Casimir bounds for V₁₀ as a 10-site fragment of the face-centred cubic lattice

Sites 1, 2, 3, 5, 6, 8, 9, 10 are V⁴⁺ (s = 1/2); sites 4, 7 are V³⁺ (s = 1). H = Σ J Sᵢ·Sⱼ over 20 bonds (model values, cm⁻¹):
J = 60 on 3–8
J = 40 on 1–2, 1–4, 1–5, 2–5, 3–4, 3–7, 4–5, 4–8, 6–7, 6–9, 6–10, 7–8, 7–10, 9–10
J = 20 on 1–3, 3–6, 5–8, 8–10
J = −10 on 4–7
Bound E₀, the lowest of its 2304 energies, by splitting H into solvable pieces.

Bounds are rounded outwards (lower ones down, upper ones up). Gaps, the slack and its shares come from the printed numbers.

If H is a sum of pieces, E₀ is at least the sum of their lowest eigenvalues. S(A) sums the spins on the sites A, so S(A)² = Σ s(s+1) + 2Σ Sᵢ·Sⱼ. Two such spins of sizes a and b, coupled to c (written a ⊗ b → c), have S(A)·S(B) = [c(c+1) − a(a+1) − b(b+1)]/2. Images are under the 4 symmetries generated by (1 5)(3 8)(6 10) and (1 6)(2 9)(4 7)(5 10).

Minimizing each bond, E₀ ≥ −6×40×(1/2)×(1/2 + 1) − 4×20×(1/2)×(1/2 + 1) − 8×40×(1/2)×(1 + 1) − 60×(1/2)×(1/2 + 1) − 10×1×1 = −615. That would need S₃·S(1,4,6,7,8) = −3×0.75 − 2×1 = −4.25, below its minimum −2.25.

A star is a site with some of its neighbours. A linear program shares the couplings among stars:
  15 S₃·S(1,4,7,8) ≥ −15×(1/2)×(3 + 1) = −30; likewise S₃·S(4,6,7,8), S₈·S(3,4,5,7) and S₈·S(3,4,7,10)
  20 S₁·S(2,4,5) ≥ −20×(1/2)×(2 + 1) = −30; likewise S₅·S(1,2,4), S₆·S(7,9,10) and S₁₀·S(6,7,9)
  5 S₃·S(1,4,7) ≥ −5×(1/2)×(5/2 + 1) = −8.75; likewise S₃·S(4,6,7), S₈·S(4,5,7) and S₈·S(4,7,10)
  20 S₁·S(2,4) ≥ −20×(1/2)×(3/2 + 1) = −25; likewise S₅·S(2,4), S₆·S(7,9) and S₁₀·S(7,9)
  −10 S₄·S₇ ≥ −10×1×1 = −10
Pairs in several pieces get their full J: 2×20 = 40 on 1–2, 1–4, 1–5; 15 + 5 = 20 on 1–3; 2×15 + 2×5 = 40 on 3–4; 4×15 = 60 on 3–8 (and pairs equivalent by symmetry). So E₀ ≥ −4×30 − 4×30 − 4×8.75 − 4×25 − 10 = −385. No weights do better: ⟨Sᵢ·Sⱼ⟩ = −0.5 on 1–2, 2–5, 6–9, 9–10; −0.25 on 1–3, 1–5, 3–6, 3–8, 5–8, 6–10, 8–10; −0.75 on 1–4, 3–4, 3–7, 4–5, 4–8, 6–7, 7–8, 7–10; 1 on 4–7 obeys all such inequalities at this energy. But it makes S(1,2,5)² = 2.25 + 2×(−2×0.5 − 0.25) = −0.25, below its minimum 0.75.

Adding triangles and tetrahedra:
  5 S₄·S(1,3,5,8) ≥ −5×1×(2 + 1) = −15; likewise S₇·S(3,6,8,10)
  15 S₁·S(2,3,4) ≥ −15×(1/2)×(2 + 1) = −22.5; likewise S₅·S(2,4,8), S₆·S(3,7,9) and S₁₀·S(7,8,9)
  12.5 S(1,2,5)² ≥ 12.5×(1/2)×(3/2) = 9.375; likewise S(6,9,10)²
  2.5 S(1,3,4)² ≥ 0; likewise S(3,6,7)², S(4,5,8)² and S(7,8,10)²
  7.5 S(1,4,5)² ≥ 0; likewise S(6,7,10)²
  15 S(3,4,8)² ≥ 0; likewise S(3,7,8)²
  −10 S₄·S₇ ≥ −10×1×1 = −10
Pairs in several pieces get their full J: 25 + 15 = 40 on 1–2, 1–5; 15 + 5 = 20 on 1–3; 2×15 + 2×5 = 40 on 1–4; 30 + 2×5 = 40 on 3–4; 2×30 = 60 on 3–8 (and pairs equivalent by symmetry). Subtract the squares' s(s+1) terms, 55×2 + 185×0.75 = 248.75. So E₀ ≥ −2×15 − 4×22.5 + 2×9.375 − 10 − 248.75 = −360. Bicliques such as S(1,8)·S(3,4,5) gain nothing.

S(A)², S(B)² and S(A)·S(B) commute, so mixed pieces are solvable too, bonded or not:
  28 S₄·S(1,3,5,8) + 7 S(1,3,5,8)² is least at 1 ⊗ 2 → 1: 28×(−3) + 7×6 = −42 [2 images]
  12 S(1,5)·S(2,4) + 13 S(1,5)² is least at 1 ⊗ 3/2 → 1/2: 12×(−2.5) + 13×2 = −4 [2 images]
  12 S(3,8)·S(4,7) + 16 S(3,8)² − 5 S(4,7)² is least at 1 ⊗ 2 → 1: 12×(−3) + 16×2 − 5×6 = −34
  −14 S₁·S(5,8) + 3 S(5,8)² is least at 1/2 ⊗ 1 → 3/2: −14×0.5 + 3×2 = −1 [4 images]
  14 S(1,2,5)² ≥ 14×(1/2)×(3/2) = 10.5; likewise S(6,9,10)²
Pairs in several pieces get their full J: 28 + 12 = 40 on 1–2, 1–4, 3–4; 14 + 6 = 20 on 1–3; 28 + 26 + 14 − 2×14 = 40 on 1–5; 14 − 14 = 0 on 1–8; 32 + 2×14 = 60 on 3–8 (and pairs equivalent by symmetry). Subtract the squares' s(s+1) terms, −10×2 + 248×0.75 = 166. So E₀ ≥ −2×42 − 2×4 − 34 − 4×1 + 2×10.5 − 166 = −275.

Any state's mean energy bounds E₀ from above. A collinear state with 2, 4, 7, 9 down frustrates 1–3, 1–5, 3–6, 3–8, 5–8, 6–10, 8–10 and gives −8×20 − 5×10 + 4×5 + 2×10 + 15 = −155. In a coupled state Sᵢ acts as gᵢS(A) (projection theorem), with g = 1 at first. Joining A to B adds the energy K times the product S(A)·S(B), where K = Σ J gᵢgⱼ over the bonds between them:
  Align S(1,5) to 1: g = 1/2, inner bonds 40×0.25 = 10.
  Align S(3,8) to 1: g = 1/2, inner bonds 60×0.25 = 15.
  Align S(6,10) to 1: g = 1/2, inner bonds 40×0.25 = 10.
  S(1,5) with S₂, 1 ⊗ 1/2 → 1/2: product (0.75 − 2 − 0.75)/2 = −1, K = 2×40×(1/2) = 40, energy −40; g scales by (2 − 1)/0.75 = 4/3 and −1/3.
  S(1,2,5) with S₄, 1/2 ⊗ 1 → 1/2: product (0.75 − 0.75 − 2)/2 = −1, K = 2×40×(2/3) = 160/3, energy −160/3; g scales by (0.75 − 1)/0.75 = −1/3 and 4/3.
  S(6,10) with S₉, 1 ⊗ 1/2 → 1/2: product (0.75 − 2 − 0.75)/2 = −1, K = 2×40×(1/2) = 40, energy −40; g scales by (2 − 1)/0.75 = 4/3 and −1/3.
  S(6,9,10) with S₇, 1/2 ⊗ 1 → 1/2: product (0.75 − 0.75 − 2)/2 = −1, K = 2×40×(2/3) = 160/3, energy −160/3; g scales by (0.75 − 1)/0.75 = −1/3 and 4/3.
  S(3,8) with S(6,7,9,10), 1 ⊗ 1/2 → 1/2: product (0.75 − 2 − 0.75)/2 = −1, K = 2×20×(−2/9)×(1/2) + 2×40×(1/2)×(4/3) = 440/9, energy −440/9; g scales by (2 − 1)/0.75 = 4/3 and −1/3.
  S(1,2,4,5) with S(3,6…10), 1/2 ⊗ 1/2 → 0: product (0 − 0.75 − 0.75)/2 = −0.75, K = 2×20×(−2/9)×(2/3) + 2×40×(2/3)×(4/3) − 10×(−4/9)×(4/3) = 640/9, energy −160/3.
So E₀ ≤ 2×10 + 15 − 2×40 − 3×160/3 − 440/9 = −2285/9, with S = 0.

method | certified E₀ | relative gap to −262.20
20 bonds | ≥ −615.00 | 135%
+ 150 stars | ≥ −385.00 | 47%
+ 13 triangles and tetrahedra | ≥ −360.00 | 37%
+ 27 bicliques | ≥ −360.00 | 37%
11 pieces as above | ≥ −275.00 | 4.9%
SDP, ⟨O†O⟩ ≥ 0 for O linear in the spins (16 moments, <0.1 s) | ≥ −387.09 | 48%
SDP, O quadratic (216 moments, 0.2 s) | ≥ −262.80 | 0.23%
collinear | ≤ −155.00 | 41%
coupled | ≤ −253.88 | 3.2%
diagonalization (blocks ≤ 145, <0.1 s) | −262.21 to −262.20 | 0

Uncertified ⟨Sᵢ·Sⱼ⟩, averaged over images, in the ground state (coupled state in brackets): −0.490 (−0.500) on 1–2, 0.178 (0.111) on 1–3, −0.700 (−0.667) on 1–4, 0.250 (0.250) on 1–5, −0.710 (−0.667) on 3–4, 0.250 (0.250) on 3–8, 0.754 (0.444) on 4–7. The last split's slack, −262.2 + 275 = 12.8, divides among its pieces by how far their means in that state (from unrounded correlations) exceed their minima:
piece | mean | minimum | share with images
12 S(3,8)·S(4,7) + 16 S(3,8)² − 5 S(4,7)² | −29.6 | −34 | 34%
12 S(1,5)·S(2,4) + 13 S(1,5)² | −2.56 | −4 | 23%
−14 S₁·S(5,8) + 3 S(5,8)² | −0.44 | −1 | 18%
28 S₄·S(1,3,5,8) + 7 S(1,3,5,8)² | −40.93 | −42 | 17%
14 S(1,2,5)² | 11.08 | 10.5 | 9%
Rounding makes the shares total 101%.

Diagonalization finds S = 0 for the ground state. It puts other total spins, led by 1, above −237.05, so at least 25.15 cm⁻¹ higher.